Bounds on ground-state correlations in the spinless model with two repulsions on the triangular necklace at n = 5/9

Spinless fermions move on an infinite one-dimensional lattice with sites A, B and C in each cell. Each cell's bonds, with the far end's cell offset in brackets, are of five types:
  α (in triangles): A–B, A–C, with t = 1, V = 3
  β (in triangles): B–C, with t = 1, V = 3
  γ (backbone): A–A(1), with t = 0.5, V = 1.5
  δ (farther pairs): A–B(1), A–C(1), B–A(1), C–A(1), with t = 0, V = 1.5
  ζ (farther pairs): A–A(2), with t = 0, V = 1.5
Coordination numbers are 10 for A, and 4 for B and C.

  H = Σ_bonds [−t T_ij + V n_i n_j],

with T_ij = c†_i c_j + h.c. and n_i = c†_i c_i. There are n = 5/9 fermions per site, or 5/3 per cell, and e is the ground-state energy per site. What can be proved about ⟨n(A0) n(A2)⟩ and ⟨T(A0,B0)⟩ and about other local means, in any ground state averaged over the translations and point symmetries of H? Sites are named by position, so B1 is site B of cell 1.

Bounds and proved ranges are rounded outwards (lower ends down, upper ends up), and a tiny safety margin can shift even round values. Percentages and ratios come from the printed numbers.

The state's expectation values (moments) have the given density, and obey four more kinds of constraint. Minimizing and maximizing a mean over all symmetric moments that do so is a semidefinite program, whose dual certifies the range.

Positivity: ⟨O†O⟩ ≥ 0 for every O on one bond, and for all linear combinations of the following. Operators are taken from windows: those of radius 0 to 3, counted in bonds, around the site B0 hold 1, 5, 17 and 29 sites. The largest supplies c_i. That of radius 1 supplies n_i; c†_i c_j; c_i c_j; ñ_i c_j; c†_i c_j c_k. Here a pair i, j is a bond; a triple i, j, k is any three connected sites; ñ_i = n_i − ½. Adjoints are included. Positivity is also imposed for all O on the sites A0 A1 B1 C1 A2. These involve 373 moments and give e ≥ 0.44177.

Energy: a ground state lies below every trial state. Uncorrelated sites, filled at random, have energy 50/27. A Hartree–Fock state in a doubled cell (densities that differ by up to 0.32 on equivalent sites) gives e ≤ 0.44712. Matrix-product states of bond dimension 16, 40 and 100 give e ≤ 0.44514, 0.44501 and 0.44441. Large domains of trial states with densities 1/3 and 2/3 give e ≤ 0.44295. So the moments' energy is held below 0.44295.

Stationarity: ⟨[H, O]⟩ = 0 for every number-conserving O. A search among O of low degree gave four independent equations with no new moments. An example follows.
O = c†_i c_j − h.c., with i = B0, j = A0, gives after merging equivalent terms
  −2⟨n(A0)⟩ + 2⟨n(B0)⟩ − ⟨T(A0,B0)⟩ + ⟨T(B0,C0)⟩ + ⟨T(A0,B1)⟩ − 3⟨n(B1) T(A0,B0)⟩ − 3⟨n(C1) T(A0,B0)⟩ − 3⟨n(A2) T(A0,B0)⟩ = 0.
From the best trial state's unrounded means these terms are about −0.11458, 1.60938, −0.31640, 0.27604, 0.01733, −0.70857, −0.70857 and −0.05463, which cancel to five decimals. Without stationarity, the moments found at the lowest and highest ⟨n(A0) n(A2)⟩ make it 0.09 and −0.06.

Stability: the state is a ground state of H − μN for some chemical potential μ, so ⟨O†[H − μN, O]⟩ ≥ 0. This is imposed for linear combinations of one-site operators from the window of radius 1. Since μ is unknown, they have to conserve N. For Hermitian O it is the sum rule ⟨[O, [H, O]]⟩ ≥ 0:
  O = n(A0) gives 2⟨T(A0,B0)⟩ + ⟨T(A0,A1)⟩ ≥ 0.

The table has the proved ranges as constraints are added, and then as some are weakened again.
constraints | ⟨n(A0) n(A2)⟩ | ⟨T(A0,B0)⟩ | seconds
single bonds and energy | 0.0000 to 0.7222 | −0.6645 to 0.9429 | 0.1
positivity and energy | 0.0005 to 0.0055 | 0.2901 to 0.3488 | 3
+ stationarity | 0.0006 to 0.0053 | 0.3108 to 0.3277 | 2
+ stability | 0.0006 to 0.0053 | 0.3108 to 0.3277 | 2
no energy ceiling | 0.0000 to 0.9590 | −0.0001 to 0.3858 | 1
no energy ceiling and no stability | 0.0000 to 0.9874 | −0.4206 to 0.3858 | 2
For ⟨n(A0) n(A2)⟩, stationarity narrows the range by 6.0%. With no ceiling it is 204 times as wide. For ⟨T(A0,B0)⟩, stationarity narrows the range by 71%. With no ceiling it is 23 times as wide, and there stability cuts 52% of the range.

With all constraints, the proved ranges are these, beside uncertified values.
mean | bonds apart | proved range | best trial state | mean field
⟨n(B0)⟩ | 0 | 0.8005 to 0.8064 | 0.8047 | 0.8081
⟨n(A0)⟩ | 0 | 0.054 to 0.066 | 0.057 | 0.050
⟨T(A0,B0)⟩ | 1 | 0.3108 to 0.3277 | 0.3164 | 0.3069
⟨T(B0,C0)⟩ | 1 | 0.254 to 0.283 | 0.276 | 0.283
⟨T(A0,A1)⟩ | 1 | 0.006 to 0.029 | 0.014 | 0.012
⟨T(A0,A2)⟩ | 1 | −0.017 to 0.021 | 0.001 | 0.001
⟨T(B0,A1)⟩ | 1 | 0.010 to 0.030 | 0.017 | 0.017
⟨n(A0) n(A2)⟩ | 1 | 0.0006 to 0.0053 | 0.0033 | 0.0026
⟨n(A0) n(A1)⟩ | 1 | 0.0024 to 0.0119 | 0.0050 | 0.0024
⟨n(B0) n(A1)⟩ | 1 | 0.0363 to 0.0403 | 0.0385 | 0.0393
⟨n(A0) n(B0)⟩ | 1 | 0.010 to 0.026 | 0.013 | 0.018
⟨n(B0) n(C0)⟩ | 1 | 0.614 to 0.646 | 0.642 | 0.630

The ranges prove, for instance, ⟨n(B0)⟩ > ⟨n(A0)⟩, ⟨T(A0,B0)⟩ > ⟨T(B0,C0)⟩, ⟨T(A0,B0)⟩ > ⟨T(A0,A1)⟩ and ⟨T(A0,B0)⟩ > ⟨T(B0,A1)⟩. They exclude the mean-field value of ⟨n(B0)⟩, ⟨n(A0)⟩ and ⟨T(A0,B0)⟩. The energy itself is known to 0.084% of the 1.40890 gained over the uncorrelated sites: 0.44177 ≤ e ≤ 0.44295.